Pairing of 20 active electrons in shells of a cubic grain: quasi-spin bounds

Above 13 frozen levels, the model keeps five levels at ε = 0, 2, 3, 6, 7 (in model units), with room for Ω = 4, 6, 6, 6, 3 time-reversed pairs. All 20 electrons are paired (seniority 0). With p_j pairs in level j, and S₊ = Σ S_j₊ creating a pair in any state,
H = 4 p₂ + 6 p₃ + 12 p₄ + 14 p₅ − G S₊S₋, G = 0.5.
Bound the lowest energy E in this sector.

Bounds are rounded outwards (lower ones down, upper ones up), and the terms that go into them to the safe side. Gaps come from the printed numbers, unless stated otherwise.

The levels are quasi-spins 2, 3, 3, 3, 3/2, with S_j₊S_j₋ = p_j(Ω_j − p_j + 1). The Fermi sea p = (4, 6, 0, 0, 0) gives E ≤ 24 − 0.5·(4·1 + 6·1) = 19. The total quasi-spin is ≤ 25/2, so its Casimir gives S₊S₋ ≤ 10·16 = 160 and E ≥ 24 − 0.5·160 = −56. The state φ that attains 160 fills each level to 2/5, and has energy (2/5)·174 − 80 ≤ −10.4.

Schur complement. The state φ draws 10 of 25 places without replacement, so its energy variance is (10·15/24)·[1764/25 − (174/25)²] ≤ 138.24. Orthogonal to φ the quasi-spin is ≤ 23/2, so S₊S₋ ≤ 9·15 and H ≥ 24 − 0.5·135 = −43.5. The lower root of (−10.4 − E)(−43.5 − E) = 138.24 gives E ≥ −47.3.

Pair vibrations (RPA). Close the lowest two levels, with ten pairs and energy 24. Let b = S_j₋/√Ω_j above and S_j₊/√Ω_j below. Then b†b is at most the number of excitations and [b, b†] ≤ 1, so Bogoliubov's sum of squares for true bosons, if stable, still bounds H from below. Give the bosons the coupling 0.071, and bound the other 0.429 of G by the Casimir. The modes solve
4/z + 6/(z − 4) + 6/(6 − z) + 6/(12 − z) + 3/(14 − z) = 1/0.071.
At z = 4.92 the left side is at most 0.814 + 6.522 + 5.556 + 0.848 + 0.331 < 1/0.071, so this chemical potential is stable, and the roots below that are ≤ 0.29 and 4.92. Their shifts from the closed levels give the zero-point energy, so E ≥ 24 − (0.29 − 0) − (4.92 − 4) − 0.429·160 ≥ −45.9.

Two-level pieces. Write H as a sum of four pieces, each with one step of the spectrum and a share of G, so that E is at least the sum of their minima. With q pairs above level k, a piece is tridiagonal in q, for two quasi-spins that Perron–Frobenius makes maximal.
k | piece | quasi-spins | q | lowest ≥
1 | 4 q − 0.13 S₊S₋ | 2, 21/2 | 6 to 10 | 8.75
2 | 2 q − 0.1 S₊S₋ | 5, 15/2 | 0 to 10 | −6.47
3 | 6 q − 0.255 S₊S₋ | 8, 9/2 | 0 to 9 | −26.60
4 | 2 q − 0.015 S₊S₋ | 11, 3/2 | 0 to 3 | −2.00
Piece 1 has diagonal (11, 13.57, 16.66, 20.27, 24.4) and off-diagonal −0.13·(√420, √672, √702, √480). Shifted by −8.75, its pivots are 2.25, 1.67, 1.09, 0.640, 3.0 > 0.
Piece 4 has diagonal (−1.95, 0.065, 2.14, 4.275) and off-diagonal −0.015·(√390, √504, √360). Shifted by 2.00, its pivots are 0.0500, 0.310, 3.77, 6.3 > 0.
Summing all four, E ≥ −26.4.

Barta. No off-diagonal element of H is positive, so E is at least the least local energy Hψ/ψ of any ψ > 0. With the amplitude Π x_j^p_j on each placement of the 10 pairs, Hψ/ψ = Σ 2ε_j p_j − G[10 + (Σ p_j/x_j)(Σ (Ω_j − p_j) x_j)]. For x = 1, 0.704, 0.577, 0.397, 0.363, the five lowest of the 565 fillings p and the highest are
(0, 0, 1, 6, 3): 120 − 0.5·(10 + 25.111·11.109) ≥ −24.48
(0, 0, 6, 4, 0): 84 − 0.5·(10 + 20.4742·10.107) ≥ −24.47
(4, 6, 0, 0, 0): 24 − 0.5·(10 + 12.523·6.933) ≥ −24.42
(4, 0, 6, 0, 0): 36 − 0.5·(10 + 14.3987·7.695) ≥ −24.40
(0, 4, 6, 0, 0): 52 − 0.5·(10 + 16.0805·8.879) ≥ −24.39
(4, 0, 0, 3, 3): 78 − 0.5·(10 + 19.822·8.877) ≥ −14.98
So E ≥ −24.48.

The projected BCS state (S₁₊ + 0.71 S₂₊ + 0.6 S₃₊ + 0.37 S₄₊ + 0.32 S₅₊)¹⁰|0⟩/10! has a squared norm of about 173, the t¹⁰ coefficient of (1 + t)⁴ (1 + 0.5041 t)⁶ (1 + 0.36 t)⁶ (1 + 0.1369 t)⁶ (1 + 0.1024 t)³. It has ⟨p⟩ ≈ 2.71, 3.04, 2.51, 1.25, 0.490 and, from unrounded values, Σ 2ε_j⟨p_j⟩ ≤ 49.0824 and ⟨S₊S₋⟩ ≥ 140.1592, so E ≤ 49.0824 − 0.5·140.1592 ≤ −20.997. Barta's least and greatest local energies Hψ/ψ for a converged ψ > 0 (565 components, 30 ms) give −21.010 ≤ E ≤ −21.009, with ⟨p⟩ ≈ 2.71, 3.04, 2.49, 1.25, 0.501. That upper bound is a gain of 40.009 on the sea, of which this projected state misses 0.030%.

The column G = 0.5 gives the gap from each lower bound above to −21.009, as a share of that gain. The other two use their own gains, and retuned, unrounded bounds.
method | G = 0.125 | G = 0.5 | G = 2 | time
Casimir | 930% | 87% | 17% | <1 ms
Schur | 925% | 66% | 2.7% | <1 ms
bosons | 371% | 62% | 13% | 90 ms
two-level pieces | 206% | 13% | 0.65% | 50 ms
Barta | 128% | 8.7% | 0.48% | 40 ms